SU(3) electrons at fillings 1/2, 2/3 and 4/3 of the n = 1 Landau level, with softened Coulomb repulsion

Electrons with three degenerate flavours on the infinite plane are confined to the n = 1 Landau level, with ν particles per flux quantum. Lengths are in magnetic lengths ℓ, and energies in e²/ℓ. The Coulomb law is softened over a length 2. The pair potential is v(r) = 1/√(r² + 4), with transform v̂(k) = 2π exp(−2k)/k. The level's form factor is F = 1 − (1/2)x, with x = k². We bound ε, the least interaction energy per particle less the uniform mean field, over all flavour states, in this projected model.

Bounds are rounded outwards: lower ones and their terms down, and upper ones (the trial states' energies) up. Gaps and percentages come from the printed numbers.

The guiding centres Rⱼ have a structure factor s = ⟨|Σⱼ exp(ik·Rⱼ)|²⟩/N ≥ 0, averaged over angles and without the mean density's peak. Write x = k² and [f] = ∫s f exp(−x/2) dx. A particle has on average aₘ = 2ν − 2(−1)ᵐ + [Lₘ] ≥ 0 partners of relative angular momentum m, with Laguerre's Lₘ(x). Swapping a pair's flavours gives −(−1)ᵐ, so the SU(3) generators' structure factor, also nonnegative, has moments [Lₘ]′ = 16/3 − (4/3)aₘ for even m and −16/3 + (2/3)aₘ for odd m. With U = (1 − (1/2)x)² v̂/(4π), ε = ε₀ + [U]/2, where ε₀ = −½∫U exp(−x/2) dx = −0.172122, rounded down. Since s ≥ 0, any W ≤ U has [W] ≤ [U], and any Y ≥ 0 has [Y] ≥ 0. A certificate is a W whose moment the constraints bound from below. Interval arithmetic proves each inequality for all x > 0.

ν = 1/2.
W = 0.00041L₀ + 0.0003598L₂ + 0.0001543L₃ = 0.0009241 − 0.0011825x + 0.0008227x²/2 − 0.0001543x³/6 ≤ U

x | 0.5 | 1 | 2 | 4 | 7 | 9.8 | 15
U | 0.09670 | 0.01692 | 0 | 0.00458 | 0.00595 | 0.00464 | 0.00236
W | 0.00043 | 0.00013 | −1×10⁻⁶ | 0.00113 | 0.00398 | 0.00464 | −0.01105

So [W] = 0.001231 − 0.0018482ν + 0.00041a₀ + 0.0003598a₂ + 0.0001543a₃, and ε ≥ −0.17213 + 0.00015 = −0.17198.

ν = 2/3. No short certificate was found that gains much.

ν = 4/3. No short certificate was found that gains much.

Upper bounds come from Hartree–Fock states with full flavours and one partly filled. Uniform occupation f of a flavour gives its particles fε₀.

State | ν = 1/2 | ν = 2/3 | ν = 4/3
uniform occupation | −0.0860 | −0.1147 | −0.14343
stripes | −0.1596 (period 5.4) | −0.1629 (period 5.5) | −0.16755 (period 5.5)
triangular Wigner crystal | −0.1616 | −0.1667 (of holes) | −0.16945
triangular crystal of 2-particle bubbles | −0.1626 | −0.1662 (of holes) | −0.16916
triangular crystal of 3-particle bubbles | −0.1618 | −0.1619 (of holes) | −0.16705

Optimized lower bounds follow, first from the pair constraints up to a given m, and last with one group of them left out.

Constraints | ν = 1/2 | ν = 2/3 | ν = 4/3 | Time
s ≥ 0 alone | −0.1722 | −0.1722 | −0.17213 | –
m ≤ 1 | −0.1722 | −0.1722 | −0.17213 | 0.03 s
m ≤ 3 | −0.1720 | −0.1721 | −0.17213 | 0.05 s
m ≤ 5 | −0.1720 | −0.1721 | −0.17213 | 0.07 s
m ≤ 7 | −0.1720 | −0.1721 | −0.17213 | 0.08 s
m ≤ 11 | −0.1720 | −0.1721 | −0.17213 | 0.1 s
m ≤ 15 | −0.1720 | −0.1721 | −0.17213 | 0.2 s
m ≤ 19 | −0.1720 | −0.1721 | −0.17213 | 0.1 s
m ≤ 18 without aₘ ≥ 0 | −0.1722 | −0.1722 | −0.17213 | –
m ≤ 19 without the flavour channel | −0.1720 | −0.1721 | −0.17213 | –

With gaps relative to the best trial energy:
At ν = 1/2, −0.17198 ≤ ε ≤ −0.1626 (5.8%); at maximal polarization, the pair constraints of the one partly filled flavour give no better bound.
At ν = 2/3, −0.1721 ≤ ε ≤ −0.1667 (3.2%); at maximal polarization, the pair constraints of the one partly filled flavour give ε ≥ −0.1719.
At ν = 4/3, −0.17213 ≤ ε ≤ −0.16945 (1.6%); at maximal polarization, the pair constraints of the one partly filled flavour give ε ≥ −0.17200.